How much do the electrons of Br²⁰⁺ repel?

Br²⁰⁺ (phosphorus-like bromine) has 15 electrons and a fixed nucleus, with H = Σᵢ(−½∇ᵢ² − 35/rᵢ) + W (continuum, nonrelativistic, atomic units), where W sums 1/rᵢⱼ over 105 pairs. Bound ⟨W⟩ and ⟨Σ1/rᵢ⟩ in an exact ground state, of energy E.

Bounds are rounded outwards (lower ones down, upper ones up). The gap and percentages come from the printed numbers.

The Hartree–Fock determinant [Ne] 3s² 3p³ ⁴S° gives E ≤ −2338.1. So for any number t, a lower bound L on H + tW gives, in the ground state, t⟨W⟩ ≥ L − E ≥ L + 2338.1. Smearing the 15 electrons to Gaussians of width s lowers their repulsion, and their difference from a screening charge (charges q shaped like exp(−r²/a²)) has a positive Coulomb energy. Dropping that square gives Onsager's inequality W ≥ Σᵢu(rᵢ) − D, with u(r) = maxₛ[Σq erf(r/√(a² + s²))/r − 1/(√(2π)s)] and D = ΣΣqq′/√(π(a² + a′²)). That leaves independent electrons, whose lowest levels we add up. At t = 0, (q, a) = (1.9, 0.045), (6.8, 0.14), (6.2, 0.41) gives D ≤ 442.35 (the unrounded sum of self-energies near 32.0, 132, 37.4 and cross terms near 99.1, 32.2, 110). At a few radii, with one term for each Gaussian and the smeared electron's self-energy last, adding the terms as rounded:

r | best s | u(r) | screened charge 35 − ru
0.02 | 0.030 | 38 + 53 + 17 − 13 = 95 | 33.1
0.05 | 0.038 | 29.3 + 50.9 + 16.9 − 10.5 = 86.6 | 30.7
0.1 | 0.055 | 18.1 + 44.4 + 16.6 − 7.3 = 71.8 | 27.8
0.2 | 0.092 | 9.4 + 30.9 + 15.5 − 4.3 = 51.5 | 24.7
0.5 | 0.22 | 3.79 + 13.51 + 10.81 − 1.81 = 26.30 | 21.9
1 | 0.48 | 1.89 + 6.77 + 6.04 − 0.83 = 13.87 | 21.1

Lower bounds on the filled levels of −½∇² − 35/r + u are 1s² −524.19, 2s² −96.00, 2p⁶ −90.79, 3s² −34.52, 3p³ −32.66, so E ≥ −1952.14 − 442.35 ≥ −2394.5. That gap, 56.4 or 2.4% of the upper bound's size, gets divided by t, so t can't be small, while a large t distorts the atom.

The ground state's kinetic energy is |E| (virial theorem), so rescaling it gives the sharper 2|E| − t⟨W⟩ ≤ 2√(|E||L|). As |E| − √(|E||L|) grows with |E| here, 2338.1 may stand for |E|. The table shows both versions.

t | L | ⟨W⟩, plain | ⟨W⟩, rescaled
−1 | −2790.3 | ≤ 453 | ≤ 433
−0.95 | −2769.3 | ≤ 454 | ≤ 435
−0.7 | −2665.7 | ≤ 468 | ≤ 453
−0.5 | −2585.3 | ≤ 495 | ≤ 482
−0.2 | −2469.0 | ≤ 655 | ≤ 646
0.3 | −2287.2 | ≥ 169 | ≥ 170
0.7 | −2152.6 | ≥ 265 | ≥ 270
1 | −2058.5 | ≥ 279 | ≥ 288
1.5 | −1916.0 | ≥ 281 | ≥ 295
2 | −1798.1 | ≥ 270 | ≥ 287
3 | −1626.3 | ≥ 237 | ≥ 258

At t = −1, the repulsion is gone, and L = −35²(2/2 + 8/8 + 5/18). Hence ⟨W⟩ ≤ 2(2338.1 − √(2338.1 × 2790.3))/(−1) ≤ 433.

At t = 1.5, with u and D multiplied by 2.5, (q, a) = (2.2, 0.051), (7.1, 0.18), (5.5, 0.77) gives 2.5D ≤ 832.22 (the unrounded sum of self-energies near 94.7, 279, 39.2 and cross terms near 236, 44.2, 139) and, per electron, the lower bounds 1s² −428.31, 2s² −34.91, 2p⁶ −25.45, 3s² −1.87, 3p³ −0.28, so H + tW ≥ −1083.72 − 832.22 ≥ −1916.0. Hence ⟨W⟩ ≥ 2(2338.1 − √(2338.1 × 1916.0))/1.5 ≥ 295.

So 295 ≤ ⟨W⟩ ≤ 433, around the determinant's 415. The width is 33% of that value and 2.4 times the energy gap, and rescaling removed 20% of the plain interval. The virial theorem also gives 35⟨Σ1/rᵢ⟩ = ⟨W⟩ + 2|E|, so ⟨Σ1/rᵢ⟩ is between (295 + 4676.2)/35 ≥ 142.0 and (433 + 4789.0)/35 ≤ 149.2. The determinant has 2 × 34.51 + 2 × 7.76 + 6 × 7.70 + 2 × 2.99 + 3 × 2.92 ≈ 145.5, subshell by subshell. The ratio of repulsion to nuclear attraction, ⟨W⟩/(⟨W⟩ + 2|E|), lies between 0.058 and 0.085.